A donor in a flat parabolic wire and a perpendicular magnetic field

The confinement has ω_x = 1, and B = 1 lies along z. In effective atomic units and without spin, H = ½(p + A)² + ½x² − 1/r, with A = (0, x). Enclose E, the lowest level with odd parity under (x, y) → (−x, −y), in the 2D continuum.

Bounds, including intermediate ones, are rounded outwards (lower ones down, upper ones up). Gaps and percentages come from the printed numbers.

Expanded, H = H₀ − 1/r with H₀ = ½p² + x² + x p_y. Its normal modes have Ω⁴ − 2Ω² = 0, or Ω = 0 and 1.4142. So its spectrum in the sector starts at E₀ ≈ 0.7071.

By the diamagnetic inequality, 0.49(p + A)² − 1/r ≥ −2/0.98. The rest of H is at least 0.0714, so E ≥ −1.9695. Giving 0.245p² to the attraction puts its level n = 3/2 at −(2/9)/0.49. Then H₀ − 0.245p² has Ω⁴ − 1.02Ω² = 0, or Ω = 0 and 1.00995, so it's at least 0.5049. Together, E ≥ 0.0513. From above, the trial function r e^(−λr) with n, m = 3/2, −1 has ⟨H⟩ = 0.5λ² − (2/3)λ − 0.5 + 2.5/λ², and λ = 1.7 gives E ≤ 0.6768.

To prove E ≥ ε, show that H − ε has no negative eigenvalue. For a share t of the kinetic energy, write H − ε = [t(p² + λ²)/2 − 1/r] + W. The bracket is diagonal in the Sturmians, which are Coulomb functions with the common exponent λ and ⟨1/r⟩ = 1. Its entries are tλn − 1, with n = radial nodes + |m| + ½, so only the first few are negative. If W ≥ 0, then W ≥ WP(PWP)⁻¹PW for any projector P (Aronszajn), and with P on a few Sturmians that leaves a finite matrix.

Now P takes all Sturmians with n ≤ N. The upper bound is Rayleigh–Ritz's in the same shells, with its own λ, and both are checked in interval arithmetic.
N | functions | λ | t | lower | upper | gap/binding | seconds, given λ
3/2 | 2 | 1.3 | 0.49 | 0.090 | 0.49 | 0.74 | 0.01
5/2 | 4 | 1.3 | 0.463 | 0.123 | 0.36 | 0.44 | 0.02
7/2 | 8 | 1.3 | 0.451 | 0.140 | 0.244 | 0.19 | 0.02
11/2 | 18 | 1.3 | 0.442 | 0.152 | 0.187 | 0.065 | 0.02
15/2 | 32 | 1.3 | 0.437 | 0.1604 | 0.1743 | 0.026 | 0.03
21/2 | 60 | 1.3 | 0.433 | 0.1657 | 0.17088 | 0.0096 | 0.04
29/2 | 112 | 1.3 | 0.43 | 0.1684 | 0.16997 | 0.0029 | 0.04
41/2 | 220 | 3 | 0.11 | 0.169859 | 0.1698821 | 4.3e-5 | 0.1
57/2 | 420 | 4 | 0.064 | 0.16987979 | 0.16988010 | 5.8e-7 | 0.3
With E₀ ≈ 0.707106781, the binding energy obeys 0.53722668 ≤ E₀ − E ≤ 0.53722700, and relative gaps use its lower end. The earlier lower bounds fall short of the best upper one by 398% (diamagnetic inequality) and 22% (shared kinetic energy). For a host like InAs (mass 0.023, permittivity 15) the energy unit is 2.78 meV, so this level lies about 1.49 meV below E₀ at 0.553 T.

Keeping only the lowest angular momenta, at N = 41/2 and the same λ, with t searched afresh:
max abs(m) | its weight in ψ at N = 57/2 (uncertified) | lower | upper
1 | 0.9421 | 0.04 | 0.30
3 | 0.0461 | 0.121 | 0.207
5 | 0.0093 | 0.147 | 0.181
7 | 0.0019 | 0.159 | 0.1732
9 | 4.3e-4 | 0.1662 | 0.17084

The best Ritz function's moments (uncertified), with the first trial's in brackets, are ⟨1/r⟩ ≈ 0.824 (1.13), ⟨x²⟩ ≈ 0.497 (0.865), ⟨y²⟩ ≈ 2.40 (0.865) and ⟨L_z⟩ ≈ −0.327 (−1.00).

Other levels, bounded the same way:
sector | level | lower | upper | level − E ≥ | ≤
even m | 1 | −1.87623 | −1.87619 | −2.04612 | −2.04606

The sector's lowest level of H + gx² is concave in g, and its slope is the mean ⟨x²⟩. So the chords between lower bounds at ±g and E ≤ 0.16988010 enclose that mean.
g | lower at g | lower at −g | mean ≥ | ≤
0.1 | 0.21730883 | 0.11747278 | 0.474 | 0.525
0.01 | 0.17482529 | 0.16488495 | 0.4945 | 0.4996
0.002 | 0.17087279 | 0.16888481 | 0.4963 | 0.4977